Weighted Anderson clusters for a spin-(½, 1, ½, 1, ½) Heisenberg strip with five sites, one square and one pentagon per cell

Each cell n ∈ ℤ has spins aₙ, bₙ, cₙ, dₙ and fₙ of lengths ½, 1, ½, 1 and ½ (ħ = 1), and

H = Σₙ [aₙ·bₙ + dₙ·fₙ + aₙ·cₙ + cₙ·fₙ + bₙ·dₙ + cₙ·aₙ₊₁ + fₙ·cₙ₊₁].

Bound the ground-state energy per cell, e, by sharing each coupling among its copies in a finite cluster, equally and then optimally.

Gaps come from the printed, rounded bounds.

If the translates of K add up to H, then e is at least K's lowest level. All bounds are verified and rounded outwards. On the consecutive sites f₁, a₂, b₂, c₂, d₂, f₂, a₃ (written f₁…a₃), equal shares give

K = a₂·b₂ + d₂·f₂ + a₂·c₂ + c₂·f₂ + b₂·d₂ + c₂·a₃ + f₁·c₂.

The sectors of K begin at −4.5082 for total spin ½ (19 multiplets), −3.895 for 3/2 (24), −2.267 for 5/2 (16), 0.134 for 7/2 (6) and 3 for 9/2 (1). So e ≥ −4.509.

On a₁…c₂, equal shares give

K = (1/2) (a₁·b₁ + a₂·b₂ + a₁·c₁ + a₂·c₂) + d₁·f₁ + c₁·f₁ + b₁·d₁ + c₁·a₂ + f₁·c₂.

The lowest sectors of K begin at −4.340 for total spin ½ (43 multiplets), −4.327 for 3/2 (59), −3.413 for 5/2 (46) and −1.891 for 7/2 (23). So e ≥ −4.340.

The lowest multiplet has ⟨a₁·b₁⟩ = −0.26 and ⟨a₂·b₂⟩ = −0.63; ⟨a₁·c₁⟩ = −0.35 and ⟨a₂·c₂⟩ = −0.24. To first order, moving part of a positive coupling to a copy with a higher mean raises the level, though the joint optimum need not follow this for every copy. Optimizing and rounding gives

K = 0.6 a₁·b₁ + 0.4 a₂·b₂ + d₁·f₁ + 0.58 a₁·c₁ + 0.42 a₂·c₂ + c₁·f₁ + b₁·d₁ + c₁·a₂ + f₁·c₂.

The lowest sectors of K begin at −4.323619 for total spin ½, −4.324003 for 3/2, −3.364 for 5/2 and −1.914 for 7/2. So e ≥ −4.325. This cluster's −4.324 in the table below uses the shares before rounding.

Matrix-product states of bond dimension χ give e ≤ −3.536 (χ = 2), −3.816 (χ = 4), −3.960 (χ = 8), −4.021 (χ = 16), −4.041 (χ = 32) and −4.044 (χ = 48). For 10 of the 20 clusters tried, picked by their results, the table has the lower bound with equal shares, that level's total spin, and the bound with optimized shares. A gap is the distance to −4.044 as a fraction of |e| ≈ 4.044.

cluster | spins | states | equal shares | total spin | gap | optimized | gap | time
f₁…a₃ | 7 | 288 | −4.509 | ½ | 11% | −4.509 | 11% | 0.01 s
a₁…c₂ | 8 | 864 | −4.340 | ½ | 7.3% | −4.324 | 6.9% | 0.03 s
c₁…f₂ | 8 | 864 | −4.340 | ½ | 7.3% | −4.324 | 6.9% | 0.04 s
d₁…a₃ | 8 | 864 | −4.447 | ½ | 10% | −4.447 | 10% | 0.02 s
f₁…b₃ | 8 | 864 | −4.447 | ½ | 10% | −4.447 | 10% | 0.02 s
b₁…d₂ | 8 | 1296 | −4.648 | 0 | 15% | −4.648 | 15% | 0.02 s
c₁…a₃ | 9 | 1728 | −4.326 | 1 | 7.0% | −4.246 | 5.0% | 0.06 s
c₁…b₃ | 10 | 5184 | −4.464 | 1 | 10% | −4.216 | 4.3% | 0.2 s
a₁…a₃ | 11 | 10368 | −4.264 | ½ | 5.4% | −4.200 | 3.9% | 0.3 s
c₁…c₃ | 11 | 10368 | −4.457 | 3/2 | 10% | −4.186 | 3.5% | 0.4 s

So −4.186 ≤ e ≤ −4.044. The lower bound comes from the row c₁…c₃, whose shares are listed below. Optimized, c₁…a₃ already beats the −4.264 of eleven spins with equal shares. The cluster b₁…d₂, which cuts a₁·b₁, a₁·c₁, f₀·c₁ on the left and d₂·f₂, c₂·f₂, c₂·a₃ on the right, leaves an optimized gap of 0.604, which is 2.2 times the 0.280 of a₁…c₂, which cuts c₀·a₁, f₀·c₁ on the left and c₂·f₂, b₂·d₂, c₂·a₃ on the right. On c₁…a₃ optimizing gains 0.080. With the rest kept equal, reweighting dₙ·fₙ alone recovers 9% of the unrounded gain; cₙ·fₙ alone, 85%; cₙ·aₙ₊₁ alone, 30% (separate gains need not add up).

On c₁…c₃, the rounded shares below, listed from left to right, prove e ≥ −4.186. At the optimum, some state of the lowest level gives all copies of a term one mean. The means are uncertified.

term | copies' means at equal shares | new shares | common mean at the optimum | trial state
aₙ·bₙ | −0.28, −0.83 | 0.78, 0.22 | −0.678 | −0.685
dₙ·fₙ | −0.83, −0.28 | 0.22, 0.78 | −0.678 | −0.685
aₙ·cₙ | −0.29, −0.29 | 0.79, 0.21 | −0.167 | −0.164
cₙ·fₙ | −0.29, −0.29 | 0.21, 0.79 | −0.167 | −0.164
bₙ·dₙ | −1.92 | 1 | −1.658 | −1.613
cₙ·aₙ₊₁ | −0.56, −0.29 | 0.28, 0.72 | −0.419 | −0.366
fₙ·cₙ₊₁ | −0.29, −0.56 | 0.72, 0.28 | −0.419 | −0.366

With coupling J on fₙ·cₙ₊₁, the cluster a₁…c₂ has these rounded best shares. The upper bounds use χ ≤ 16.

J | equal-share bound | shares of aₙ·bₙ | aₙ·cₙ | e ≥ | e ≤
0.25 | −4.073 | 0.5, 0.5 | 0.75, 0.25 | −3.995 | −3.839
0.5 | −4.136 | 0.55, 0.45 | 0.7, 0.3 | −4.080 | −3.877
1.5 | −4.640 | 0.6, 0.4 | 0.5, 0.5 | −4.619 | −4.228
2 | −4.962 | 0.6, 0.4 | 0.4, 0.6 | −4.930 | −4.482